Exactly solvable pieces for the spin-1/2 Heisenberg model on the J₁–J₂ body-centred cubic lattice, J = (1, 1)

Spins 1/2 sit on the infinite J₁–J₂ body-centred cubic lattice. Its 3D cell has one site (A), and A(1,0,0) is A shifted by (1,0,0) cells. Each cell's seven bonds form two symmetry classes:
class 1, J₁ = 1: A–A(1,0,0), A–A(0,1,0), A–A(0,0,1), A–A(1,1,1) (first neighbours, making a connected net)
class 2, J₂ = 1: A–A(1,1,0), A–A(1,0,1), A–A(0,1,1) (second neighbours, making separate nets)
H = Σ J Sᵢ·Sⱼ counts each bond once, with ħ = 1. Bound the ground-state energy per site, e.

Decimal bounds are rounded outwards (lower ones down, upper ones up). Gaps and percentages come from the printed numbers.

Let cₖ be the mean of ⟨S·S⟩ over class k. The classes have 4 and 3 bonds per site, so e = 4c₁ + 3c₂. An operator inequality on a small piece, averaged over its symmetry copies, constrains c₁ and c₂ in any state. Minimizing e under such constraints gives a lower bound. A piece's sites are numbered as listed, and a sum of spins shares its letter with its quantum number.

Single bonds allow −3/4 ≤ c₁, c₂ ≤ 1/4, so e ≥ −21/4, with the optimum c = (−3/4, −3/4).

Stars.
(a) On the 14-arm star {A, A(1,0,0), A(−1,0,0), A(0,1,0), A(0,−1,0), A(0,0,1), A(0,0,−1), A(1,1,0), A(−1,−1,0), A(1,0,1), A(−1,0,−1), A(0,1,1), A(0,−1,−1), A(1,1,1), A(−1,−1,−1)}, K = S₂+…+S₁₅ and T = S₁+K give S₁·K = (1/2)T(T+1) − (1/2)K(K+1) − 3/8, with minimum −4 at (K, T) = (7, 13/2) (next −7/2 at (6, 11/2), then −3 at (5, 9/2)). Its eight class-1 and six class-2 bonds give 8c₁ + 6c₂ ≥ −4, which the last optimum's −21/2 violates.
By (a), e = (1/2)(8c₁ + 6c₂) ≥ −2, now at c = (−5/16, −1/4).

Simplices.
(b) On the triangle {A, A(1,0,0), A(0,0,−1)}, T = S₁+S₂+S₃ gives S₁·S₂ + S₁·S₃ + S₂·S₃ = (1/2)T(T+1) − 9/8, with minimum −3/4 at T = 1/2 (next 3/4 at 3/2). Its bonds 1–2, 1–3 (class 1) and 2–3 (class 2) give 2c₁ + c₂ ≥ −3/4, which the last optimum's −7/8 violates.
The new optimum also rests on a piece of an earlier kind.
(c) On the six-arm star {A, A(1,1,0), A(−1,−1,0), A(1,0,1), A(−1,0,−1), A(0,1,1), A(0,−1,−1)}, K = S₂+…+S₇ and T = S₁+K give S₁·K = (1/2)T(T+1) − (1/2)K(K+1) − 3/8, with minimum −2 at (K, T) = (3, 5/2) (next −3/2 at (2, 3/2), then −1 at (1, 1/2)). Its six bonds of class 2 give 6c₂ ≥ −2, which the last optimum's −3/2 satisfies.
By (c) and (b), e = (1/6)(6c₂) + 2(2c₁ + c₂) ≥ −1/3 − 3/2 = −11/6, now at c = (−5/24, −1/3).

Complete multipartite pieces.
(d) On the triangular bipyramid {A, A(1,0,0), A(0,−1,−1), A(0,−1,0), A(0,0,−1)}, K = S₄+S₅ and T = S₁+S₂+S₃+K give S₁·S₂ + S₁·S₃ + S₁·K + S₂·S₃ + S₂·K + S₃·K = (1/2)T(T+1) − (1/2)K(K+1) − 9/8, with minimum −7/4 at (K, T) = (1, 1/2) (next −3/4 at (0, 1/2), then −1/4 at (1, 3/2)). Its bonds 1–2, 1–4, 1–5, 2–3, 3–4, 3–5 (class 1) and 1–3, 2–4, 2–5 (class 2) give 6c₁ + 3c₂ ≥ −7/4, which the last optimum's −9/4 violates.
By (c) and (d), e = (1/6)(6c₂) + (2/3)(6c₁ + 3c₂) ≥ −1/3 − 7/6 = −3/2, now at c = (−1/8, −1/3).

Pieces with weighted inner bonds.
(e) On the 8-site piece {A, A(1,0,0), A(0,−1,0), A(0,0,−1), A(1,1,0), A(1,0,1), A(0,−1,−1), A(1,1,1)}, K = S₁+S₂, L = S₃+…+S₈ and T = K+L give K·L + 4S₁·S₂ = (1/2)T(T+1) − (1/2)L(L+1) + (3/2)K(K+1) − 3, with minimum −3 at (K, L, T) = (0, 0, 0), (0, 1, 1), (0, 2, 2), (0, 3, 3) and (1, 3, 2) (next −2 at (1, 2, 1)). Its seven class-1 and six class-2 bonds, counted with their weights, give 10c₁ + 6c₂ ≥ −3, which the last optimum's −13/4 violates.
By (c) and (e), e = (1/10)(6c₂) + (2/5)(10c₁ + 6c₂) ≥ −1/5 − 6/5 = −7/5, now at c = (−1/10, −1/3).

Trial states give upper bounds.
Point the spins in a plane, and turn them by 90°, 90° and 90° per cell along the three axes. Then c₁ = (1/4)cos 90° and c₂ = (1/4)cos 180°, so e ≤ −3/4 = −0.75.
Put A up, reversing with each step along the third axis. Then 2 of 4 and 2 of 3 bonds are antiparallel, so c = (0, −1/12) and e ≤ −1/4 = −0.25.
On each antiparallel bond, with i up and j down, now apply exp(−2iθ SˣᵢSʸⱼ), and write s = sin θ, u = cos θ. These gates commute, and a partner of spin S shortens a site's mean spin by u^(2S). Summing 2S over a site's partners gives m = 8. With g = uᵐ⁻¹, a gated bond's ⟨S·S⟩ is multiplied by gᵢgⱼ + s(gᵢ + gⱼ), and any other's by u^(2S) for each partner that its ends don't share:
  c₁ = (1/8)u⁸ − (1/8)u¹⁴ − (1/4)su⁷
  c₂ = (1/12)u¹² − (1/6)u¹⁴ − (1/3)su⁷
At s = 0.23, c ≈ (−0.03241, −0.11717) and e ≤ −0.4811.

Each row keeps the pieces above it, except in the last column. Gaps run from the exact fractions above to the −3/4 of the coplanar state, relative to its magnitude.
pieces added | inequalities kept for these pieces (the strongest for each left side) | e ≥ | gap | e ≥ from these and single bonds
single bonds | 4 | −5.2500 | 600% | −5.2500
stars | 6 | −2.0000 | 167% | −2.0000
simplices | 1 | −1.8334 | 144% | −2.2500
complete multipartite pieces | 9 | −1.5000 | 100% | −1.5834
pieces with weighted inner bonds | 49 | −1.4000 | 87% | −1.5000
The last column also rests on:
  4c₁ + 4c₂ ≥ −2, from equal weights on the square pyramid {A(1,0,0), A, A(1,−1,0), A(1,0,1), A(0,−1,−1)}
  8c₁ + 8c₂ ≥ −4, from weights 2 (3–5, 3–6, 4–5, 4–6) and 1 (1–3, 1–4, 1–5, 1–6, 2–3, 2–4, 2–5, 2–6) on the octahedron {A, A(1,1,0), A(1,0,0), A(0,1,0), A(0,0,−1), A(1,1,1)}
  for simplices, e = c₂ + 2(2c₁ + c₂) ≥ −3/4 − 3/2 = −9/4
  for complete multipartite pieces, e = (1/2)(4c₁ + 4c₂) + (1/3)(6c₁ + 3c₂) ≥ −1 − 7/12 = −19/12
  for pieces with weighted inner bonds, e = (3/16)(8c₁ + 8c₂) + (1/4)(10c₁ + 6c₂) ≥ −3/4 − 3/4 = −3/2
Of the inequalities kept in all rows together, 58 aren't printed above, as no bound in the table needs them.

So −1.4000 ≤ e ≤ −0.7500. The coplanar state, with c = (0, −1/4), leaves slack 1/2 in (c) and 3/2 in (e). Multiplied by 1/10 and 2/5, that is 8% and 92% of the gap of 13/20. With e ≤ −3/4, single bonds and the lettered inequalities force −0.417 ≤ c₁ ≤ 0.063; c₂ ≥ −0.334.

Varying J₂ alone also uses:
  16c₁ + 7c₂ ≥ −17/4, from weights 3 (1–2), 2 (1–3, 1–4, 1–5, 1–6, 2–3, 2–4, 2–5, 2–6) and 1 (3–5, 3–6, 4–5, 4–6) on the 6-site piece {A, A(1,1,0), A(1,0,0), A(0,1,0), A(0,0,−1), A(1,1,1)}
  16c₁ + 4c₂ ≥ −4, from weights 2 (1–2, 1–3, 1–4, 1–5, 1–6, 1–7, 1–8, 1–9) and 1 (2–3, 4–5, 6–7, 8–9) on the four-triangle windmill {A, A(1,0,0), A(1,1,1), A(−1,0,0), A(−1,−1,−1), A(0,1,0), A(0,0,−1), A(0,−1,0), A(0,0,1)}
The bound is then a broken line:
J₂ | optimal c | e ≥
0 to 1/3 | (−5/16, 1/4) | −5/4 + (3/4)J₂
1/3 to 7/12 | (−11/48, −1/12) | −11/12 − (1/4)J₂
7/12 to 4/5 | (−9/52, −11/52) | −9/13 − (33/52)J₂
4/5 to 2 | (−1/10, −1/3) | −2/5 − J₂